A moment hierarchy for spins 1 on a 13-site fragment of the face-centred cubic lattice

All 13 sites have spin s = 1. H = Σ J Sᵢ·Sⱼ over 18 bonds:
J = 1 on 1–4, 2–4, 3–6, 3–7, 4–7, 4–8, 5–8, 5–9, 6–7, 6–10, 7–10, 7–11, 8–9, 8–12, 8–13, 9–13, 10–11, 12–13
It has 1,594,323 states and 16 site symmetries. Enclose its ground-state energy E₀.

Bounds are rounded outwards (lower ones down, upper ones up). Gaps and percentages come from the printed bounds.

Luttinger–Tisza. As a matrix, J + diag(μ) ⪰ 0 for μ = 1.01 on {1,2}, 1.33 on {3,5,11,12}, 4.01 on {4}, 1.76 on {6,9,10,13} and 2.57 on {7,8}. Then H + ½Σ μSᵢ² is a sum of squares, and E₀ ≥ −½Σ μ s(s+1) = −½(2×1.01×2 + 4×1.33×2 + 4.01×2 + 4×1.76×2 + 2×2.57×2) ≥ −23.530. With s² instead, unentangled states have ⟨H⟩ ≥ −11.765.

Or split H into solvable pieces and their symmetry images, and add up the minima. S(A) sums the spins on the sites A:
  S₄·S(1,2,7,8) ≥ −1×(4 + 1) = −5
  0.5 S(3,6,7)² ≥ 0; likewise S(5,8,9)², S(7,10,11)² and S(8,12,13)²
  S₆·S₁₀ ≥ −1×(1 + 1) = −2; likewise S₉·S₁₃
Subtract the squares' s(s+1) terms, 6×2 = 12. So E₀ ≥ −5 − 2×2 − 12 = −21. Luttinger–Tisza's optimum would make S₄·S(1,2,7,8) ≈ −8.0, below its minimum.

From above, couple spins of sizes a and b to c (a ⊗ b → c), step by step. In a coupled state Sᵢ acts as gᵢS(A) (projection theorem), with g = 1 at first. Joining A to B adds the energy K times the product S(A)·S(B), where K = Σ J gᵢgⱼ over the bonds between them:
  Align S(1,2,8) to 3: g = 1/3.
  Align S(3,10) to 2: g = 1/2.
  Align S(5,13) to 2: g = 1/2.
  Align S(6,11) to 2: g = 1/2.
  Align S(9,12) to 2: g = 1/2.
  S(5,13) with S(9,12), 2 ⊗ 2 → 1: product (2 − 6 − 6)/2 = −5, K = 3×1×(1/2)×(1/2) = 0.75, energy −3.75; g scales by 1/2 and 1/2.
  S(1,2,8) with S(5,9,12,13), 3 ⊗ 1 → 2: product (6 − 12 − 2)/2 = −4, K = 4×1×(1/4)×(1/3) = 1/3, energy −4/3; g scales by (12 − 4)/6 = 4/3 and −1/3.
  S(1,2,5,8,9,12,13) with S₇, 2 ⊗ 1 → 3: product (12 − 6 − 2)/2 = 2, K = 0, energy 0; g scales by (6 + 2)/12 = 2/3 and 1/3.
  S(3,10) with S(6,11), 2 ⊗ 2 → 1: product (2 − 6 − 6)/2 = −5, K = 3×1×(1/2)×(1/2) = 0.75, energy −3.75; g scales by 1/2 and 1/2.
  S(1,2,5,7,8,9,12,13) with S₄, 3 ⊗ 1 → 2: product (6 − 12 − 2)/2 = −4, K = 3×1×(8/27) + 1×(1/3) = 11/9, energy −44/9; g scales by (12 − 4)/6 = 4/3 and −1/3.
  S(1,2,4,5,7,8,9,12,13) with S(3,6,10,11), 2 ⊗ 1 → 1: product (2 − 6 − 2)/2 = −3, K = 4×1×(1/4)×(4/9) = 4/9, energy −4/3.
So E₀ ≤ −2×3.75 − 2×4/3 − 44/9 = −271/18, with S = 1.

Matrix-product states of spin 1 keeping 10 and 19 multiplets (0.8 s) certify E₀ ≤ −16.449 and −16.450. From below, minimize ⟨H⟩ over moments that obey ⟨O†O⟩ ≥ 0 for O in a growing span of operators, and two commutator conditions that any ground state meets. Quadratics are Sᵢ·Sⱼ, Sᵢ×Sⱼ and the symmetric traceless tensors SᵢᵃSⱼᵇ (also with i = j). Gaps are relative to the best trial energy, −16.450:
  the identity and the 13 spins, which is Luttinger–Tisza with the best μ (20 moments, <0.1 s): E₀ ≥ −23.459, gap 43%
  + quadratics on the 18 bonds (151 moments, <0.1 s): E₀ ≥ −17.335, gap 5.4%
  + quadratics on 38 pairs within distance 2 (343 moments, 0.2 s): E₀ ≥ −16.748, gap 1.8%
  + quadratics on all 78 pairs (481 moments, 0.7 s): E₀ ≥ −16.743, gap 1.8%
  + ⟨[H, Sᵢ·Sⱼ×Sₖ]⟩ = 0 (481 moments, 0.6 s): E₀ ≥ −16.740, gap 1.8%
  + ⟨[O†, [H, O]]⟩ ≥ 0 (481 moments, 2 s): E₀ ≥ −16.717, gap 1.6%
  + Sᵢ(Sⱼ·Sₖ) and Sᵢ·Sⱼ×Sₖ on connected sites (1394 moments, 4 s): E₀ ≥ −16.544, gap 0.57%
So −1.2727 ≤ E₀/13 ≤ −1.2653. Entanglement gains at least −11.765 + 16.45 = 4.685, and the enclosure's width, 0.094, is 2.0% of that.

The quadratics gain 6.716 in reaching −16.743. That bound falls to −17.287 (8% of the gain lost) without Sᵢ·Sⱼ, falls to −19.771 (45% of the gain lost) without Sᵢ×Sⱼ and falls to −16.782 (under 1% of the gain lost) without the tensors.

Uncertified mean ⟨Sᵢ·Sⱼ⟩ in the last relaxation (trial state in brackets), for 31 of the 78 pairs:
  distance 1: −1.346 (−1.325) on 2 pairs like 1–4, −1.227 (−1.379) on 4 pairs like 3–6, −0.970 (−0.889) on 4 pairs like 3–7, −1.004 (−1.005) on 2 pairs like 4–7, −0.055 (0.010) on 4 pairs like 6–7, −1.418 (−1.378) on 2 pairs like 6–10
  distance 2: 0.999 (1.000) on 1–2
  distance 3: −0.600 (−0.460) on 8 pairs like 1–3
  distance 4: 0.226 (0.152) on 4 pairs like 3–5
The pieces' gap of 28% arises as the trial state's unrounded correlations give S₄·S(1,2,7,8) ≈ −4.66 against −5, 0.5 S(3,6,7)² ≈ 0.74 against 0 and S₆·S₁₀ ≈ −1.38 against −2.

With ⟨H⟩ at most the trial energy, quadratics and commutators certify that in any ground state ⟨Sᵢ·Sⱼ⟩, averaged over the 4 pairs like 6–7, is in [−0.356, 0.136], which leaves its sign open. Likewise S(S+1) ≤ 4.3, so the total spin is at most 1.